Ground-state bootstrap of two planar rotors with antiferromagnetic coupling

The angles φⱼ have period 2π, and nⱼ = −i ∂/∂φⱼ has no cut-off. H = 0.5n₁² + 2n₂² + V, with
  V = 2 cos 2φ₁ + 3 cos(φ₁ − φ₂) + 2 cos 2φ₂.
Bound the ground energy E₀ on both sides.

Bounds are rounded outwards (lower ones down, upper ones up). Gaps and growth factors come from the printed numbers.

The ground state is invariant under (φ₁, φ₂) → (−φ₁, −φ₂) and (φ₁, φ₂) → (φ₁ + π, φ₂ + π). For an angle θ, write i[H, θ] = 2κm with [θ, m] = i, and V′ = i[m, V]. The stationarity of m sin tθ is the recursion 2κt⟨m cos tθ m⟩ = ⟨V′ sin tθ⟩ − ½κt³⟨cos tθ⟩. For instance, at t = 1:
  θ = 2φ₁: κ = 2, m = 0.5n₁, V′ = −2 sin 2φ₁ − 1.5 sin(φ₁ − φ₂)
    ⟨m cos θ m⟩ = (−4 − 4⟨cos 2φ₁⟩ − 3⟨cos(φ₁ + φ₂)⟩ + 4⟨cos 4φ₁⟩ + 3⟨cos(3φ₁ − φ₂)⟩)/16
  θ = φ₁ − φ₂: κ = 2.5, m = 0.2n₁ − 0.8n₂, V′ = −0.8 sin 2φ₁ − 3 sin(φ₁ − φ₂) + 3.2 sin 2φ₂
    ⟨m cos θ m⟩ = −0.3 − 0.4⟨cos(φ₁ + φ₂)⟩ − 0.25⟨cos(φ₁ − φ₂)⟩ + 0.08⟨cos(3φ₁ − φ₂)⟩ + 0.3⟨cos(2φ₁ − 2φ₂)⟩ + 0.32⟨cos(φ₁ − 3φ₂)⟩
  θ = 2φ₂: κ = 8, m = 0.5n₂, V′ = 1.5 sin(φ₁ − φ₂) − 2 sin 2φ₂
    ⟨m cos θ m⟩ = (−4 − 3⟨cos(φ₁ + φ₂)⟩ − 16⟨cos 2φ₂⟩ + 3⟨cos(φ₁ − 3φ₂)⟩ + 4⟨cos 4φ₂⟩)/64

For a real periodic F, H is the local energy ε = (H exp F)/exp F plus a positive form in the operators ∂ⱼ − ∂ⱼF. Take
  F = −0.6 cos 2φ₁ − 0.4 cos(φ₁ − φ₂) − 0.2 cos 2φ₂
  ∂₁F = 1.2 sin 2φ₁ + 0.4 sin(φ₁ − φ₂)
  ∂₂F = −0.4 sin(φ₁ − φ₂) + 0.4 sin 2φ₂
  ε = −0.72 + 0.8 cos 2φ₁ − 0.56 cos(φ₁ + φ₂) + 2 cos(φ₁ − φ₂) + 0.4 cos 2φ₂ + 0.36 cos 4φ₁ + 0.24 cos(3φ₁ − φ₂) + 0.2 cos(2φ₁ − 2φ₂) + 0.32 cos(φ₁ − 3φ₂) + 0.16 cos 4φ₂
A sum of squares proves ε ≥ −3.57, so E₀ ≥ −3.57. With more harmonics,
  F = −0.49 cos 2φ₁ + 0.31 cos(φ₁ + φ₂) − 0.71 cos(φ₁ − φ₂) − 0.12 cos 2φ₂ − 0.02 cos 4φ₁ − 0.02 cos(φ₁ − 3φ₂)
  ε = −1.05325 + 1.31095 cos 2φ₁ + 0.0863 cos(φ₁ + φ₂) + 1.4969 cos(φ₁ − φ₂) + 0.61755 cos 2φ₂ + 0.0801 cos 4φ₁ − 0.1803 cos(3φ₁ + φ₂) + 0.3603 cos(3φ₁ − φ₂) + 0.120125 cos(2φ₁ + 2φ₂) + 0.664225 cos(2φ₁ − 2φ₂) − 0.1586 cos(φ₁ + 3φ₂) − 0.0292 cos(φ₁ − 3φ₂) + 0.0235 cos 4φ₂ + 0.0392 cos 6φ₁ − 0.0124 cos(5φ₁ + φ₂) + 0.0284 cos(5φ₁ − φ₂) − 0.0008 cos(3φ₁ + 3φ₂) + 0.0098 cos(3φ₁ − 3φ₂) + 0.0923 cos(2φ₁ − 4φ₂) + 0.0288 cos(φ₁ − 5φ₂) + 0.0016 cos 8φ₁ + 0.0008 cos(5φ₁ − 3φ₂) + 0.0037 cos(2φ₁ − 6φ₂)
Now ε ≥ −3.1, so E₀ ≥ −3.1.

At level L, an operator O combines products of up to L of V's exponentials, and of up to L − 1 with one nⱼ. Every state has ⟨O†O⟩ ≥ 0, and the ground state is stationary and has ⟨O†[H, O]⟩ ≥ 0 too. The least and greatest ⟨H⟩ that they allow bound E₀, by exactly checked semidefinite duals. The gap is from the lower bound to the best trial energy, relative to the energy gained from V, −E₀ ≈ 2.70.

L | operators | lower, from ⟨O†O⟩ alone | lower | upper | gap | seconds
1 | 9 | −3.14 | −3.05 | none | 0.13 | 0.06
2 | 35 | −2.728 | −2.7084 | −0.64 | 0.0030 | 0.4
3 | 85 | −2.7038 | −2.700410 | −2.10 | 7.4×10⁻⁶ | 5

Trial states give E₀ ≤ −2.635 (a product state) and E₀ ≤ −2.700390 (all |nⱼ| ≤ 15). With constraints left out at level 2:

restriction | lower | distance from the best trial energy grows by
no exponential multiplies an nⱼ | −2.764 | ×7.9
⟨O†[H, O]⟩ ≥ 0 only at level 1, stationarity kept | −2.725 | ×3.1
no product of two exponentials | −2.751 | ×6.3
no new operator uses 2φ₁ | −2.756 | ×6.9
no new operator uses 2φ₂ | −2.722 | ×2.7

The constraints bound other means too. The last two columns are uncertified.

mean of | certified at level 2, with ⟨H⟩ ≤ the trial energy | an optimum of ⟨O†O⟩ ≥ 0 at level 1 | product state
cos(φ₁ − φ₂) | [−0.762, −0.739] | −0.77 | −0.72
cos 2φ₁ | [−0.688, −0.662] | −0.65 | −0.70
cos 2φ₂ | [−0.425, −0.409] | −0.48 | −0.43
n₁² | [1.24, 1.36] | 1.02 | 1.38
n₁n₂ | [−0.173, −0.143] | −0.13 | 0 within 10⁻⁴
n₂² | [0.525, 0.567] | 0.46 | 0.56

Second-order perturbation theory gives −3.050, which is provably too low. The harmonic approximation min V + ½Σω, with min V ≈ −7 and ω ≈ 3.15, 6.71, gives −2.07, which is provably too high.